The anatomy of a DQG certificate for quintet MoS at 3.6 Å, (10e, 9o)

The bond is stretched from 2.13 to 3.6 Å. H is the Coulomb Hamiltonian of 10 electrons in the 9 natural orbitals of a ⁵B₁ CASSCF/def2-SVP (core potential on Mo) solution, with 10 inner orbitals (6 a₁, 2 b₁, 2 b₂) kept full. This finite model is defined by its integrals in double precision, and its lower bounds say nothing about the continuum.

Orbitals (C2v labels; main atomic weights):
1 (b₂): S 3pπ
2 (a₁): σ; S 3p 65%, Mo 5s 28%
3 (b₁): π; S 3p 51%, Mo 4d 49%
4 (b₂): Mo 4dπ
5 (a₁): σ on Mo; Mo 4d 85%, Mo 5s 15%
6 (a₁), 7 (a₂): Mo 4dδ
8 (b₁): π*; Mo 4d 51%, S 3p 49%
9 (a₁): σ*; Mo 5s 55%, S 3p 35%

The determinant Φ with occupations |222111100⟩ and unpaired spins up lies at −464.6450 hartree. E is H's lowest quintet eigenvalue, in millihartree (mEh) from there, and −E will be called the correlation energy. Which spin and symmetry blocks of the D, Q and G conditions carry the lower bound, and which squares hold its slack?

Energy bounds are rounded outwards (lower ones down, upper ones up). The gaps and percentages that follow come from the printed numbers, except the channels' shares in Φ and Ψ, which are rounded to add up to 100%.

⟨H⟩ is linear in the one- and two-electron density matrices (the moments), so its minimum under conditions that every state obeys is a lower bound, here certified in interval arithmetic. The minimizing moments are called the optimum. With annihilators a, occupations n = a†a and their total N, ⟨B†B⟩ ≥ 0 for any linear combination B of monomials aa (D), a†a† (Q) or a†a (G). For aaa (T1) or a†aa (T2), the three-electron terms cancel in ⟨B†B + BB†⟩ ≥ 0. T2′ is ⟨B†B + CC†⟩ ≥ 0, where C is of type a†aa and B adds single annihilators to it. The moments are averaged over the quintet (Φ's and Ψ's below, too), and obey the sum rules ⟨S²⟩ = 6 and ⟨X(N − 10)⟩ = 0 for X = 1 or a†a. So the 10 electrons form 12 singlet and 33 triplet pairs, and the 8 holes 7 and 21. The singlet operators are P(p,q) = (a_p↑a_q↓ + a_q↑a_p↓)/√2, P(p,p) = a_p↑a_p↓ and C(p,q) = (a†_p↑a_q↑ + a†_p↓a_q↓)/√2, and the triplets are represented by R(p,q) = a_p↑a_q↑ and M(p,q) = a†_p↑a_q↓. Each condition thus splits into a singlet and a triplet channel, which are matrices with a row for each operator.

Full CI (670 ⁵B₁ functions) gives a state Ψ with the leading weights |221111110⟩ 0.247, |222111100⟩ 0.211, |220111120⟩ 0.166, |211111111⟩ 0.116, |212111101⟩ 0.079, |210111121⟩ 0.063 and occupations 2.000, 1.507, 1.067, 1.000, 1.000, 1.000, 1.000, 0.933, 0.493. With such a weight, Φ may lie well above the Hartree–Fock determinant, which would make relative gaps look smaller. Ψ proves E ≤ −269.82 and is numerically exact, so a lower bound's gap to that is its own slack. DQG gives E ≥ −281.93 in 0.3 s, a gap of 12.11 mEh, or 4.5% of the correlation energy.

The multipliers found write H − L = Σ w B†B, with L the bound and w ≥ 0 in mEh, up to the sum rules and the spin average. So in Φ the squares add up to −L = 281.93 mEh. These are the largest, with the leading terms of each normalized B (all such details are uncertified).
block | terms of B that annihilate Φ | its other terms | w | ⟨B†B⟩ in Φ | product
G singlet A₁ | 0.38 C(3,8) − 0.34 C(2,9) + 0.09 C(9,9) + … | 0.36 C(1,1) + 0.35 C(8,3) − 0.32 C(7,7) − 0.32 C(6,6) − 0.31 C(4,4) + … | 1082 | 0.16 | 173
Q singlet A₁ | 0.74 P†(1,1) + 0.34 P†(3,8) − 0.32 P†(2,9) + … | 0.23 P†(8,8) + 0.18 P†(9,9) + … | 133 | 0.086 | 11.4
Q singlet B₁ | 0.67 P†(2,3) + 0.52 P†(2,8) − 0.32 P†(3,9) + … | −0.42 P†(8,9) + … | 44.9 | 0.18 | 8.08
Q singlet A₁ | 0.53 P†(2,2) − 0.46 P†(3,8) − 0.43 P†(2,9) + … | −0.33 P†(8,8) + 0.27 P†(9,9) + … | 40.6 | 0.19 | 7.71
That is 71% of the sum.

In Ψ they add up to the gap, and the bound would be exact if every B annihilated Ψ. These are the largest there.
block | terms of B that annihilate Φ | its other terms | w | ⟨B†B⟩ in Ψ | product
G singlet A₁ | 0.38 C(3,8) − 0.34 C(2,9) + 0.09 C(9,9) + … | 0.36 C(1,1) + 0.35 C(8,3) − 0.32 C(7,7) − 0.32 C(6,6) − 0.31 C(4,4) + … | 1082 | 0.0057 | 6.17
G triplet A₁ | 0.72 M(2,9) − 0.35 M(9,9) − 0.34 M(1,4) + … | −0.30 M(9,2) + 0.07 M(9,5) − 0.06 M(5,5) + 0.06 M(8,3) − 0.06 M(4,4) + … | 45.5 | 0.058 | 2.64
G triplet A₁ | 0.56 M(2,9) − 0.52 M(2,2) + 0.35 M(1,4) + … | −0.17 M(9,2) − 0.09 M(5,5) + 0.06 M(5,2) − 0.05 M(9,5) − 0.05 M(4,4) + … | 20.6 | 0.064 | 1.32
That is 84% of the sum.

Each channel's share of those two sums, over all its squares before rounding, and the bound without it:
channel | rows | in Φ | in Ψ | E ≥ without it | factor on the gap
D singlet | 45 | 16% | 4% | −288.43 | ×1.54
D triplet | 36 | < 1% | < 1% | −281.93 | ×1.00
Q singlet | 45 | 12% | 4% | −298.1 | ×2.34
Q triplet | 36 | < 1% | < 1% | −281.95 | ×1.00
G singlet | 81 | 70% | 58% | −1853 | ×131
G triplet | 81 | 2% | 34% | −284.06 | ×1.18

Without the G singlet, the optimum violates G, for example on orbitals 1 [S 3pπ] and 6 [Mo 4dδ]. For B = a†₆↑a₁↑, B†B = n₁↑(1−n₆↑) = n₁↑ − n₁↑n₆↑ has the mean 0.500 in Ψ, but −0.246 in that optimum.

Without the Q singlet, the optimum violates Q, for example on orbital 1 [S 3pπ]. For B = a†₁↑a†₁↓, B†B = (1−n₁↑)(1−n₁↓) = 1 − n₁↑ − n₁↓ + n₁↑n₁↓ has the rounded mean 0.000 in Ψ, but −0.083 in that optimum.

Without the D singlet, the optimum violates D, for example on orbitals 5 [σ on Mo] and 9 [σ*]. Take B₁ = a₉↓a₉↑ and B₂ = a₅↓a₅↑.
rounded mean of | Ψ | optimum
B₁†B₁ = n₉↑n₉↓ | 0.117 | 0.215
B₂†B₂ = n₅↑n₅↓ | 0.000 | −0.005
B₁†B₂ = a†₉↑a†₉↓a₅↓a₅↑ | 0.000 | −0.077
The last column's −0.005 for B₂ is already impossible, and the cross term makes it worse. For B = B₁ + 2B₂, ⟨B†B⟩ = 0.215 − 4×0.005 − 4×0.077 = −0.113, against 0.117 in Ψ.

Without the G triplet, the optimum violates G, for example on orbitals 2 [σ] and 3 [π]. Take B₁ = a†₃↑a₃↓ and B₂ = a†₂↑a₂↓.
rounded mean of | Ψ | optimum
B₁†B₁ = (1−n₃↑)n₃↓ = n₃↓ − n₃↑n₃↓ | 0.205 | 0.138
B₂†B₂ = (1−n₂↑)n₂↓ = n₂↓ − n₂↑n₂↓ | 0.130 | 0.008
B₁†B₂ = a†₃↓a₃↑a†₂↑a₂↓ = a†₂↑a†₃↓a₃↑a₂↓ | −0.022 | −0.105
In the last column the cross term's size exceeds the Cauchy–Schwarz limit √(0.138×0.008) = 0.033. For B = B₁ + B₂, ⟨B†B⟩ = 0.138 + 0.008 − 2×0.105 = −0.064, against 0.291 in Ψ.

Dropping a single symmetry block of G gives these lower bounds, and factors on the gap.
symmetry | rows | singlet | triplet
A₁ | 25 | −1844 (×130) | −284.03 (×1.17)
A₂ | 16 | −309.7 (×3.29) | −281.93 (×1.00)
B₁ | 20 | −309.1 (×3.24) | −281.93 (×1.00)
B₂ | 20 | −307.5 (×3.11) | −281.93 (×1.00)

Adding three-index channels to DQG, one at a time:
added | rows | E ≥ | gap closed | seconds
T1 doublet | 240 | −278.02 | 32% | 0.7
T1 quartet | 84 | −281.59 | 2.8% | 0.4
T2′ doublet | 738 | −272.60 | 77% | 4.6
T2′ quartet | 324 | −279.94 | 16% | 1.0
all four | 1386 | −272.55 | 77% | 5.5